Magnetization steps of spins 1 on an octagonal bipyramid

All 10 sites have spin s = 1. H = Σ J Sᵢ·Sⱼ over 24 bonds:
J = 3 on 1–9, 1–10, 2–9, 2–10, 3–9, 3–10, 4–9, 4–10, 5–9, 5–10, 6–9, 6–10, 7–9, 7–10, 8–9, 8–10
J = 1 on 1–2, 1–8, 2–3, 3–4, 4–5, 5–6, 6–7, 7–8
Bound the lowest energy E(S) of each total spin. With M the total Sᶻ, which M are provably the ground state's in H − hM?

Bounds on E(S) are rounded outwards (lower ones down, upper ones up). Gaps, steps and percentages come from the printed numbers.

The polarized state has E(10) = 8×1 + 16×3 = 56. A magnon Σ uᵢS⁻ᵢ lowers this by ε if εuᵢ = Σⱼ J sⱼ(uᵢ − uⱼ). Here Σⱼ J sⱼ is 8 on {1…8} and 24 on {9,10}, which leads to ε(ε − 8)²(ε − 10)(ε − 24)(ε − 30)(ε² − 16ε + 62)² = 0. The largest ε is 30. With each spin split into 2s spins 1/2, magnons are bosons whose hard cores and SᶻSᶻ repulsion (J > 0) only raise the energy, so E(10 − k) ≥ 56 − 30k, and ε is the saturation field. A mode with this ε has u = 1 on {1…8} and −4 on {9,10}.

For S = 6, split H − (344/17)M into solvable pieces and their symmetry images, whose minima add up to a lower bound. S(A) sums the spins on the sites A, and a ⊗ b → c gives the sizes of two spins and of their sum. M′ is a piece's own M:
  S₁·S₂ − 2M′ is least at 1 ⊗ 1 → 1: −1 − 2×1 = −3; likewise S₁·S₈, S₂·S₃, S₃·S₄, S₄·S₅, S₅·S₆, S₆·S₇ and S₇·S₈
  (3/17) S(9,10)·S(1…7) − (18/17)M′ is least at 2 ⊗ 7 → 5: (3/17)×(−16) − (18/17)×5 = −138/17 [8 images]
  (5/17) S(9,10)·S(1,2,3,4,6,7) − (25/17)M′ is least at 2 ⊗ 6 → 4: (5/17)×(−14) − (25/17)×4 = −10 [8 images]
Bonds in several pieces get their full J: 6×5/17 + 7×3/17 = 3 on 1–9 (and bonds equivalent by symmetry). The pieces' fields total 2×2 + 6×25/17 + 7×18/17 = 344/17 on 1…8; 8×25/17 + 8×18/17 = 344/17 on 9, 10. The sum is −8×3 − 8×138/17 − 8×10 = −2872/17, so at M = S, E(S) ≥ −2872/17 + (344/17)S.

A moment bound minimizes ⟨H⟩ requiring only ⟨O†O⟩ ≥ 0 for spin polynomials O of a given degree (at degree 3, scalars and vectors on connected sites), and that S² acts as S(S+1) in the moments used. From degree 2 it also uses two facts about a sector's lowest state: ⟨[H, Sᵢ·Sⱼ×Sₖ]⟩ = 0, and ⟨[O, [H, O]]⟩ ≥ 0 for O = Σ c Sᵢ·Sⱼ. At S = 6 the sizes are 6 (<0.1 s), 76 (<0.1 s) and 474 (1 s) moments. Certified bounds on E(S), with the pieces retuned for each S:
S | multiplets | magnons ≥ | pieces ≥ | degree 1 ≥ | degree 2 ≥ | degree 3 ≥ | trial ≤
9 | 9 | 26.000 | 25.200 | −53.001 | 25.999 | 25.999 | 26.000
8 | 45 | −4.000 | −2.560 | −80.001 | −1.001 | −1.001 | −0.999
7 | 155 | −34.000 | −26.858 | −76.916 | −25.001 | −25.001 | −24.999
6 | 405 | −64.000 | −47.530 | −73.326 | −46.001 | −46.001 | −45.999
5 | 837 | −94.000 | −52.667 | −69.230 | −44.238 | −44.003 | −43.999
4 | 1398 | −124.000 | −55.334 | −64.623 | −41.978 | −41.737 | −41.701
3 | 1890 | −154.000 | −58.000 | −59.495 | −39.213 | −38.969 | −38.917
2 | 2025 | −184.000 | −60.000 | −53.821 | −35.934 | −35.702 | −35.638
1 | 1585 | −214.000 | −60.000 | −47.501 | −32.133 | −31.930 | −31.875
0 | 603 | −244.000 | −60.000 | −38.001 | −27.790 | −27.630 | −27.596

Relative to the spectrum's width, about 56 + 45.999 = 101.999, the worst gaps to the trial energies are 212% for magnons (at S = 0), 32% for pieces (at S = 0), 77% for degree 1 (at S = 8), 0.29% for degree 2 (at S = 2) and 0.063% for degree 3 (at S = 2).

M = S is lowest wherever its trial energy − hS is below the lower bound − hS′ of every other spin S′. That proves these steps below saturation:
  M = 6 between h = 0 and −25.001 + 45.999 = 20.998
  M = 7 between h = −24.999 + 46.001 = 21.002 and −1.001 + 24.999 = 23.998
  M = 8 between h = −0.999 + 25.001 = 24.002 and 26 + 0.999 = 26.999
  M = 9 between h = 26 + 1.001 = 27.001 and 56 − 26 = 30
The widest of these, at 3/5 of the full M, spans 70% of the saturation field. With the upper and lower bounds swapped, the same test shows that S = 0, 1, 2, 3, 4 and 5 are never lowest at any h ≥ 0.